Exactly solvable pieces for the SU(6) Heisenberg model on the triangle-decorated Shastry–Sutherland lattice, J = (1, 1, 1, 1, 1)

SU(6) spins, each with six colours, sit on the infinite Shastry–Sutherland lattice with an extra site joined to both ends of every bond. Its 2D cell has 14 sites (A1 to A4, B1 to B8, C1, C2), and A2(0,1) is A2 shifted by (0,1) cells. Each cell's 30 bonds form five symmetry classes:
class 1, J₁ = 1: A1–A2, A1–A2(0,1), A1–A3, A1–A3(−1,0), A2–A4, A2–A4(−1,0), A3–A4, A3–A4(0,1) (original bonds, making a connected net)
class 2, J₂ = 1: A1–B2, A1–B3, A2–B1, A2–B5, A3–B7, A3–B8, A4–B4(1,0), A4–B6 (making three-site paths)
class 3, J₃ = 1: A1–B5, A1–B8, A2–B3(0,−1), A2–B4, A3–B2(1,0), A3–B6(0,1), A4–B1, A4–B7 (making three-site paths)
class 4, J₄ = 1: A1–A4(−1,1), A2–A3 (original bonds, making dimers)
class 5, J₅ = 1: A1–C2, A2–C1, A3–C1, A4–C2(1,−1) (making three-site paths)
H = Σ J Pᵢⱼ counts each bond once, and Pᵢⱼ swaps two sites' colours. Bound the ground-state energy per site, e.

Decimal bounds are rounded outwards (lower ones down, upper ones up). Gaps and percentages come from the printed numbers.

Let pₖ be the mean of ⟨P⟩ over class k. The classes have 4/7, 4/7, 4/7, 1/7 and 2/7 bonds per site, so e = (4/7)p₁ + (4/7)p₂ + (4/7)p₃ + (1/7)p₄ + (2/7)p₅. An operator inequality on a small piece, averaged over its symmetry copies, constrains p₁, p₂, p₃, p₄ and p₅ in any state. Minimizing e under such constraints gives a lower bound. A piece's sites are numbered as listed. The sum C of all swaps within a set equals Σ (column − row) over the boxes of its Young diagram, which has at most six rows, and subsets' diagrams combine by the Littlewood–Richardson rule. Diagrams are given by row lengths, in the order of the C terms.

Single bonds allow −1 ≤ p₁, p₂, p₃, p₄, p₅ ≤ 1, so e ≥ −15/7, with the optimum p = (−1, −1, −1, −1, −1).

Stars.
(a) On the six-arm star {A1, B2, B3, B5, B8, C2, A4(−1,1)}, P₁₂+P₁₃+P₁₄+P₁₅+P₁₆+P₁₇ = C(1…7) − C(2…7) has minimum −5, at [2,1⁵] [2,1⁴] (C = −14, −9), and next −4, for example at [2,2,1³] [2,2,1,1] (C = −9, −5). Its bonds 1–2, 1–3 (class 2), 1–4, 1–5 (class 3), 1–7 (class 4) and 1–6 (class 5) give 2p₂ + 2p₃ + p₄ + p₅ ≥ −5, which the last optimum's −6 violates.
(b) On the nine-arm star {A1, A2, A3, B2, B3, B5, B8, C2, A2(0,1), A3(−1,0)}, P₁₂+P₁₃+P₁₄+P₁₅+P₁₆+P₁₇+P₁₈+P₁₉+P₁,₁₀ = C(1…10) − C(2…10) has minimum −5, at [2⁴,1,1] [2⁴,1] (C = −17, −12), [3,2,2,1³] [3,2,2,1,1] (C = −13, −8), [3,3,1⁴] [3,3,1³] (C = −11, −6) and others, and next −4. Its bonds 1–2, 1–3, 1–9, 1–10 (class 1), 1–4, 1–5 (class 2), 1–6, 1–7 (class 3) and 1–8 (class 5) give 4p₁ + 2p₂ + 2p₃ + p₅ ≥ −5, which the last optimum's −9 violates.
By (a) and (b), e = (1/7)(2p₂ + 2p₃ + p₄ + p₅) + (1/7)(4p₁ + 2p₂ + 2p₃ + p₅) ≥ −5/7 − 5/7 = −10/7, now at p = (0, −1, −1, 0, −1).

Simplices gain nothing, as p = (0, −1, −1, 0, −1) still satisfies all 3 inequalities kept for these pieces, which aren't listed here.

Complete multipartite pieces gain nothing, as p = (0, −1, −1, 0, −1) still satisfies all 4 inequalities kept for these pieces, which aren't listed here.

Pieces with weighted inner bonds.
(c) On the triangle {B1, A2, A4}, 2(P₁₂+P₁₃) − P₂₃ = 2C(1…3) − 3C(2,3) has minimum −3, at [1³] [1,1] (C = −3, −1) and [2,1] [2] (C = 0, 1), and next 3, for example at [2,1] [1,1] (C = 0, −1). Its bonds 2–3 (class 1), 1–2 (class 2) and 1–3 (class 3), counted with their weights, give −p₁ + 2p₂ + 2p₃ ≥ −3, which the last optimum's −4 violates.
(d) The triangle {C1, A2, A3} has the levels of (c). Its bonds 2–3 (class 4) and 1–2, 1–3 (class 5), counted with their weights, give −p₄ + 4p₅ ≥ −3, which the last optimum's −4 violates.
The new optimum also rests on a piece of an earlier kind.
(e) On the ten-arm star {A1, A2, A3, B2, B3, B5, B8, C2, A2(0,1), A3(−1,0), A4(−1,1)}, P₁₂+P₁₃+P₁₄+P₁₅+P₁₆+P₁₇+P₁₈+P₁₉+P₁,₁₀+P₁,₁₁ = C(1…11) − C(2…11) has minimum −5, at [2⁵,1] [2⁵] (C = −20, −15), [3,2³,1,1] [3,2³,1] (C = −15, −10), [3,3,2,1³] [3,3,2,1,1] (C = −12, −7) and others, and next −4. Its bonds 1–2, 1–3, 1–9, 1–10 (class 1), 1–4, 1–5 (class 2), 1–6, 1–7 (class 3), 1–11 (class 4) and 1–8 (class 5) give 4p₁ + 2p₂ + 2p₃ + p₄ + p₅ ≥ −5, which the last optimum's −5 just meets.
By (e), (c) and (d), e = (6/35)(4p₁ + 2p₂ + 2p₃ + p₄ + p₅) + (4/35)(−p₁ + 2p₂ + 2p₃) + (1/35)(−p₄ + 4p₅) ≥ −6/7 − 12/35 − 3/35 = −9/7, now at p = (−1/4, −5/8, −1, 0, −3/4).

Trial states give upper bounds.
A group of n sites, antisymmetrized in n colours, has P = −1 inside. Between groups of n and m sites with s colours in common, ⟨P⟩ = s/(nm).
Colour {A1, B2, B3, B5, C2} with 1,2,3,4,5, {A2, A3, A4, B7, C1} with 1,3,4,5,6, {B1} with 2, {B4} with 2, {B6} with 2 and {B8} with 2, and repeat in every cell. Then p₁ = (2 × (−1) + 4 × 4/25 + 2 × 1/5)/8 = −3/25, p₂ = (3 × (−1) + 4 × 0 + 4/25)/8 = −71/200, p₃ = (2 × (−1) + 3 × 0 + 2 × 4/25 + 1/5)/8 = −37/200, p₄ = (−1 + 4/25)/2 = −21/50 and p₅ = (3 × (−1) + 4/25)/4 = −71/100, so e ≤ −16/25 = −0.64.
Random colours have e = 5/14, and the trial state gains 349/350 on that.

Each row keeps the pieces above it, except in the last column. Gaps run from the exact fractions above to the −16/25 of the trial state, relative to that gain.
pieces added | inequalities kept for these pieces (the strongest for each left side) | e ≥ | gap | e ≥ from these and single bonds
single bonds | 10 | −2.1429 | 151% | −2.1429
stars | 78 | −1.4286 | 79% | −1.4286
simplices | 3 | −1.4286 | 79% | −2.1429
complete multipartite pieces | 4 | −1.4286 | 79% | −2.1429
pieces with weighted inner bonds | 309 | −1.2858 | 65% | −2.1429
Of the inequalities kept in all rows together, 389 aren't printed above, as no bound in the table needs them.

So −1.2858 ≤ e ≤ −0.6400. The trial state leaves slack 231/100 in (e), 51/25 in (c) and 29/50 in (d). Multiplied by 6/35, 4/35 and 1/35, that is 61%, 36% and 3% of the gap of 113/175. With e ≤ −16/25, the inequalities above force p₁ ≤ 0.754.

Varying J₃ alone also uses:
  4p₁ + 2p₂ + p₄ + p₅ ≥ −5, from equal weights on the eight-arm star {A1, A2, A3, B2, B3, C2, A2(0,1), A3(−1,0), A4(−1,1)}
The bound is then a broken line:
J₃ | optimal p | e ≥
0 to 1/2 | (−1/4, −1, 0, −1, −1) | −8/7
1/2 to 1 | (0, −1, −1/2, −1, −1) | −1 − (2/7)J₃
1 to 2 | (−1/4, −5/8, −1, 0, −3/4) | −5/7 − (4/7)J₃